A particle in an octomino

· A B C D E F
G H · · · · ·

A to H are unit squares. Bound the lowest eigenvalue λ of the continuum −∇² in the lettered region, with ψ = 0 on its walls. Is the five-point finite-difference eigenvalue a bound here?

Bounds are rounded outwards (lower ones down, upper ones up). Gaps and percentages come from the printed bounds.

Enlarging the region lowers λ, so the enclosing 7×2 box gives λ ≥ π²(1/49 + 1/4) ≥ 2.668. Rounding it into a disc of the same area 8 also lowers it (Faber–Krahn), so λ ≥ 2.4048²π/8 ≥ 2.271. Along a wall-to-wall chord of length ℓ, the kinetic energy is at least π²/ℓ² per unit probability. Summed over the axis-parallel chords through a point, 1/ℓ² is 1/36 + 1/4 = 5/18 in A; 1/4 + 1/4 = 1/2 in H; 1/36 + 1 = 37/36 in B, C, D, E and F; 1/4 + 1 = 5/4 in G. So λ ≥ 5π²/18 ≥ 2.741.

The inscribed 6×1 rectangle ABCDEF gives λ ≤ 37π²/36 ≤ 10.15. A better trial state mixes the normalized ground states of three rectangles, each extended by zero: u₁ on ABCDEF (6×1, level 10.15), u₂ on AH (1×2, level 12.34) and u₃ on GH (2×1, level 12.34). Where they overlap, (∫uᵢuⱼ, ∫∇uᵢ·∇uⱼ) is (0.0802, 0.220) for u₁u₂; (0.360, 1.78) for u₂u₃. These are rounded to the safe side, and ψ = 10u₁ + 5u₂ + 3u₃ has ∫ψ² ≥ 152.82 and ∫|∇ψ|² ≤ 1509.96, so λ ≤ 9.881.

Hersch's method gives each shared edge its own number p, and adds p∫ψ² over that edge to the energy on one side and −p∫ψ² on the other, which changes nothing in total. Each square then separates into intervals with these Robin coefficients at their ends (∞ at walls), and λ is at least the lowest square's level. The table gives each interval's two coefficients and its ground state, with rounded constants and coordinates measured within the square, and adds up the exact levels, each rounded down.

square | x ends: ground state | y ends: ground state | level ≥
A | (∞, 1.6): sin(2.20x) | (0, ∞): cos(πy/2) | 4.83 + 2.46 = 7.29
B | (−1.6, 1.6): exp(−1.6x) | (∞, ∞): sin(πy) | −2.56 + 9.86 = 7.30
C | (−1.6, 1.6): exp(−1.6x) | (∞, ∞): sin(πy) | −2.56 + 9.86 = 7.30
D | (−1.6, 1.6): exp(−1.6x) | (∞, ∞): sin(πy) | −2.56 + 9.86 = 7.30
E | (−1.6, 1.7): sinh(1.60(1−x) + 1.7) | (∞, ∞): sin(πy) | −2.55 + 9.86 = 7.31
F | (−1.7, ∞): sinh(1.55(1−x)) | (∞, ∞): sin(πy) | −2.42 + 9.86 = 7.44
G | (∞, −1.7): sinh(1.55x) | (∞, ∞): sin(πy) | −2.42 + 9.86 = 7.44
H | (1.7, ∞): sin(2.22(1−x)) | (∞, 0): sin(πy/2) | 4.94 + 2.46 = 7.40

Hence λ ≥ 7.29, set by A. Subdividing tightens this. Each row below uses the optimal p on its grid for the lower bound, and Rayleigh–Ritz with piecewise biquadratic functions for the upper one. Graded parts grow as 1:3:5:… from both ends.

parts per side | numbers p | functions | lower | upper | gap/upper | time
1 | 7 | 15 | 7.36 | 8.85 | 17% | 7 ms
2 equal | 46 | 93 | 7.88 | 8.71 | 9.5% | 10 ms
4 equal | 220 | 441 | 8.25 | 8.63 | 4.4% | 30 ms
8 equal | 952 | 1905 | 8.43 | 8.61 | 2.1% | 90 ms
8 graded | 952 | 1905 | 8.503 | 8.589 | 1.0% | 90 ms
16 graded | 3952 | 7905 | 8.561 | 8.586 | 0.29% | 0.4 s

The certificate's 7.29 closes 78% of the gap between the chords' 2.741 and the upper bound 8.586.

On a box, the five-point Laplacian always underestimates λ. On this region it gives, in floating point:

spacing | inner points | eigenvalue | verdict
1/2 | 15 | 8.154 | too low
1/3 | 46 | 8.673 | too high
1/4 | 93 | 8.731 | too high
1/6 | 235 | 8.718 | too high
1/8 | 441 | 8.692 | too high
1/12 | 1045 | 8.657 | too high
1/16 | 1905 | 8.638 | too high
1/24 | 4393 | 8.618 | too high

It errs on both sides, so it is no bound of either kind.